A conformal image of the disc, of degree 5

The region is the image of |z| < 1 under f = z + z²/2 + z³/4 + 3z⁴/16 + z⁵/20. Bound the lowest eigenvalue λ of the continuum −∇² with a hard wall.

Bounds are rounded outwards (lower ones down, upper ones up). Gaps and percentages come from the printed bounds.

Here f′ = 1 + z + 3z²/4 + 3z³/4 + z⁴/4. As (1 − z)f′ = 1 − z²/4 − z⁴/2 − z⁵/4 has a positive real part, f is close-to-convex and so one-to-one (Kaplan). Pulled back to the disc, with z = r exp(iθ), the problem is −∇²ψ = λ|f′|²ψ. The area is π(1 + 1/2 + 3/16 + 9/64 + 1/80) ≤ 1.84063π, so with j = 2.4048255…, Faber–Krahn gives λ ≥ j²/1.84063 ≥ 3.141. The trial state 1 − r² gives λ ≤ 1/(1/6 + 1/24 + 3/320 + 3/640 + 1/3360) ≤ 4.491. The torsion function solves −∇²w₁ = |f′|² term by term:

source | term of w₁ | ∫source×w₁/π
1 | (1 − r²)/4 | 119/640
r² | (1 − r⁴)/16 | 0.065132
9r⁴/16 | (1 − r⁶)/64 | 0.018886
9r⁶/16 | 9(1 − r⁸)/1024 | 0.011569
r⁸/16 | (1 − r¹⁰)/1600 | 0.000870
2r × cos θ | (r − r³)/4 × cos θ | 253/3840
3r³/2 × cos θ | (r − r⁵)/16 × cos θ | 0.025474
9r⁵/8 × cos θ | 3(r − r⁷)/128 × cos θ | 0.011703
3r⁷/8 × cos θ | 3(r − r⁹)/640 × cos θ | 0.002640
3r²/2 × cos 2θ | (r² − r⁴)/8 × cos 2θ | 17/1280
3r⁴/2 × cos 2θ | 3(r² − r⁶)/64 × cos 2θ | 0.008119
3r⁶/8 × cos 2θ | (r² − r⁸)/160 × cos 2θ | 0.001371
3r³/2 × cos 3θ | 3(r³ − r⁵)/32 × cos 3θ | 11/2560
r⁵/2 × cos 3θ | (r³ − r⁷)/80 × cos 3θ | 0.000960
r⁴/2 × cos 4θ | (r⁴ − r⁶)/40 × cos 4θ | 1/4800

The last column adds up to m₁ ≤ 0.41634. The disc with the same torsional rigidity πm₁ has a lower level (Kohler-Jobin), so λ ≥ j²/√(8m₁) ≥ 3.1688. Iterate −∇²wₙ₊₁ = |f′|²wₙ exactly, with mₙ = ∫|f′|²wₙ/π and m₀ = area/π. Then wₙ has the energy m₂ₙ₋₁/m₂ₙ, an upper bound, and the variance m₂ₙ₋₂/m₂ₙ − (m₂ₙ₋₁/m₂ₙ)². From below, Payne–Rayner's (∫ψ)² ≥ (4π/λ)∫ψ² gives λ²ⁿ⁺¹ ≥ 4/m₂ₙ, and Temple can use λ₂ ≥ 6.28, twice Faber–Krahn's bound (Krahn–Szegő).

n | m₂ₙ₋₁ | m₂ₙ | variance | Payne–Rayner | Temple | upper | Temple's gap/upper | time so far
1 | 0.41633478 | 0.12612965 | 3.698 | 3.1652 | 2.059 | 3.301 | 38% | 2 ms
2 | 0.039433415 | 0.012391495 | 0.052 | 3.1753 | 3.165 | 3.1823 | 0.54% | 10 ms
3 | 0.0038974645 | 0.0012260708 | 0.00174 | 3.1763 | 3.17826 | 3.17883 | 0.018% | 50 ms

The best mixtures of the first two, three and four iterates put λ in [3.1713, 3.1793], [3.178676, 3.178697] and [3.178695, 3.178696]. Against the last upper bound, Faber–Krahn is 1.2% too low, and Kohler-Jobin 0.31%.